Can H₈⁷⁺ as a square prism hold together at any size?

Nuclei 1–4 (charge 1) are at height z = 0.6a, 0.7a from the z axis, at azimuths 0°, 90°, 180° and 270°; nuclei 5–8 (charge 1) are at height z = −0.6a, 0.7a from the z axis, at azimuths 0°, 90°, 180° and 270°. They are held fixed. An electron in ℝ³, at distances r₁, …, r₈ from them, has H = −½Δ − 1/r₁ − … − 1/r₈ in atomic units. Does its ground energy E(a), plus the nuclear repulsion, ever fall below hydrogen's −0.5? If the charges are multiplied by t, below which t* does some size fall under the scaled atom's −0.5t²?

Bounds are rounded outwards (lower ones down, upper ones up), with coefficients of −1/a² rounded up and sizes after "up to" rounded down. The gap comes from the printed bounds.

The point group D₄h makes all 8 sites equivalent. The repulsion is u/a with u = 8/0.990 + 4/1.2 + 4/1.4 + 8/1.56 + 4/1.84, which with exact distances is between 21.5 and 21.6. So H₈⁷⁺ can be bound only where B = a(−0.5 − E) exceeds u.

Large a. For any vector field F, ‖∇ψ + Fψ‖² ≥ 0 shows that E is above the least value of W = potential + ½div F − ½F². Take F radial, of size Z(1 − r²/(0.49a)²), within 0.49a of each nucleus Z, and zero elsewhere. There the other charges Z′, at distances xa, attract by at most Φ/a + Gr/a², with Φ = Σ Z′/x and G = Σ Z′/(x(x − 0.49)). So W ≥ −Z²/2 − Φ/a − Gr/a² + (Z²r²/2 − 2Zr)/(0.49a)². Minimizing over r leaves −Z²/2 − Φ/a − (2 + 0.2401G/Z)²/(0.4802a²). Outside, W is harmonic, and it jumps up on leaving a sphere, so it is no lower. With exact distances and Φ and G rounded up, E is above this:
site 1: Φ = 2/0.990 + 1/1.2 + 1/1.4 + 2/1.56 + 1/1.84 ≈ 5.4 and G = 2/(0.990×0.4999) + 1/(1.2×0.71) + 1/(1.4×0.91) + 2/(1.56×1.07) + 1/(1.84×1.35) ≈ 7.61, giving −0.5 − 5.4/a − 30.6/a².

Small a. E rises with a (Lieb–Simon) from the united atom's −32, so B ≤ u up to a = 21.5/31.5 ≥ 0.68. Birman–Schwinger floors carry that on. They keep one shell of Sturmians a site, and overstate the attraction by giving all later shells the next one's strength, 1/2:
E(0.68) ≥ −11.5 covers a ≤ 21.5/11, so up to 1.9.
E(1.9) ≥ −10.2 covers a ≤ 21.5/9.7, so up to 2.2.
From 2.2 on, the large-a formula gives B ≤ 19.4 ≤ 21.5. So no size of this H₈⁷⁺ is bound. It takes 2 steps with one shell (10 ms) and one step with 2 shells (8 ms).

Charges times t, at size a/t, have t² times the energy and t³ times the repulsion, so t* = sup B/u. (Below it the cluster beats one atom and bare nuclei, though it may still break up in other ways.) The floors below use 17 shells, or where starred Neumann bracketing with a sphere around each nucleus. Between rows E rises, and a²E lies above its chord, being a minimum of functions linear in a. That gives a ceiling on B throughout the stretch from the row before. The last column, from Gaussians, is uncertified.
a | E ≥ | B ≤ | B ≤, throughout | B ≈
0.5 | −11.20 | 5.35 | 5.60 | 5.35
1 | −6.704 | 6.21 | 6.21 | 6.20
1.5 | −4.816 | 6.48 | 6.48 | 6.47
2 | −3.771 | 6.55 | 6.55 | 6.54
2.5 | −3.107 | 6.52 | 6.55 | 6.51
3 | −2.647 | 6.45 | 6.52 | 6.44
4 | −2.055 | 6.22 | 6.45 | 6.21
5 | −1.696 | 5.98 | 6.22 | 5.96
6 | −1.466 | 5.80 | 5.98 | 5.73
8 | −1.216 | 5.73 | 5.84 | 5.49
10 | −1.098 | 5.98 | 5.98 | 5.43
12 | −1.035 | 6.42 | 6.42 | 5.41
15 | −0.9901 | 7.36 | 7.36 | 5.40
20 | −0.8463* | 6.93 | 7.38 | 5.40
Beyond 20, the large-a formula gives B ≤ 6.93. At a = 2 a Sturmian trial function has E ≤ −3.768, so B reaches 6.53. The ceiling 7.38 comes from 15 ≤ a ≤ 20, where B is really about 5.40, so most of the slack there is in the floors. So 6.53/21.6 ≤ t* ≤ 7.38/21.5, or t* is in [0.302, 0.344], a gap of 14% of the lower end.